Is there a gap in a chain of 4 species with biased exchange?

Each site of an infinite chain has the states |0⟩, |1⟩, |2⟩, |3⟩, and H = Σhᵢ, where hᵢ acts on 2 consecutive sites as P₁ + P₂ + P₃ + P₄ + P₅ + (1/4)P₆, with orthogonal projectors on
P₁: 3|01⟩ − |10⟩
P₂: 2|02⟩ − 3|20⟩
P₃: 3|03⟩ − |30⟩
P₄: |13⟩ − 2|31⟩
P₅: 2|23⟩ − |32⟩
P₆: the span of |22⟩, |33⟩
Bound Δ, the infimum of the positive spectrum over all finite defects and domain walls between zero-energy states.

All bounds are rounded outwards (lower ones down, upper ones up).

The moves conserve the counts N(1), N(2) and N(3). Up to period 3, the repeating patterns on which no term acts are 0, 1, 12 and 112.

On 3 sites, h₁+h₂ splits the strings on which it acts into connected classes. Those with the lowest nonzero levels are:
002 020 200: [[4,−6,0], [−6,13,−6], [0,−6,9]]/13, eigenvalues 0, 7/13, 19/13
021 201 210: [[40,−60,0], [−60,207,−39], [0,−39,13]]/130, characteristic polynomial x(130x² − 260x + 49), eigenvalues 0, 0.211, 1.79
022 202 220: [[29,−24,0], [−24,52,−24], [0,−24,49]]/52, characteristic polynomial 2704x³ − 6760x² + 4325x − 557, eigenvalues 0.172, 0.770, 1.56
033 303 330: [[23,−6,0], [−6,20,−6], [0,−6,7]]/20, characteristic polynomial 400x³ − 1000x² + 689x − 107, eigenvalues 0.219, 0.863, 1.42
113 131 311: [[1,−2,0], [−2,5,−2], [0,−2,4]]/5, eigenvalues 0, 3/5, 7/5
122 (and 1 more with this spectrum): 1/4
133 313 331 (and 2 more with this spectrum): [[9,−8,0], [−8,20,−8], [0,−8,21]]/20, characteristic polynomial 400x³ − 1000x² + 661x − 93, eigenvalues 0.192, 0.804, 1.50
213 231 321: [[1,−2,0], [−2,8,−2], [0,−2,1]]/5, eigenvalues 0, 1/5, 9/5
222 (and 1 more with this spectrum): 1/2

Lower bounds. Let εₘ be the least nonzero level of m consecutive terms with open ends. Terms more than 1 apart commute, so their products are ≥ 0, and ‖h‖ ≤ 1. Squaring the block and adding its translates, as Knabe did, then gives Δ ≥ (mεₘ − 1)/(m − 1), which no length below makes positive. A semidefinite program also looks for a γ for which H² − γH splits into positive m-term pieces and positive distant products, so Δ ≥ γ.
m | largest matrix | εₘ ≥ | in the class of | unknowns in the program | γ | seconds
2 | 6 | 0.1717 | 022 | 7 | fails (≈ −0.064) | 0.04
3 | 12 | 0.0988 | 2133 | 91 | fails (≈ −0.0029) | 0.1
4 | 30 | 0.0761 | 21133 | – | not run | 0.1
5 | 90 | 0.0455 | 212113 | – | not run | 0.4

Upper bounds. H maps a finite defect in such patterns only to other shapes and positions of it, and any positive level among these is at least Δ (z is the Bloch phase per step, tried at ±1). A search of hundreds of defects for low levels gave these examples:
- …000 2 000… only hops, in steps of 1. On it 13H = 13 − 6z − 6z⁻¹. At z = 1 this is 1/13.
- …1212 0 1212… and …2121 0 2121… form a closed class, which travels in steps of 2. On it 130H = [[207,−60−39z⁻¹], [−60−39z,53]]. At z = 1 the lowest level is (130 − 11√130)/130 ≤ 0.03524.
- …1212 3 1212… and …2121 3 2121… form a closed class, which travels in steps of 2. On it 5H = [[8,−2−2z⁻¹], [−2−2z,2]]. Its rank is 1 at z = 1, with null vector (1, 2), but 2 at z = −1. So a band rises continuously from zero, as about 0.32 times the squared change in wave number.

Hence Δ = 0, and no block of any length could give a positive bound.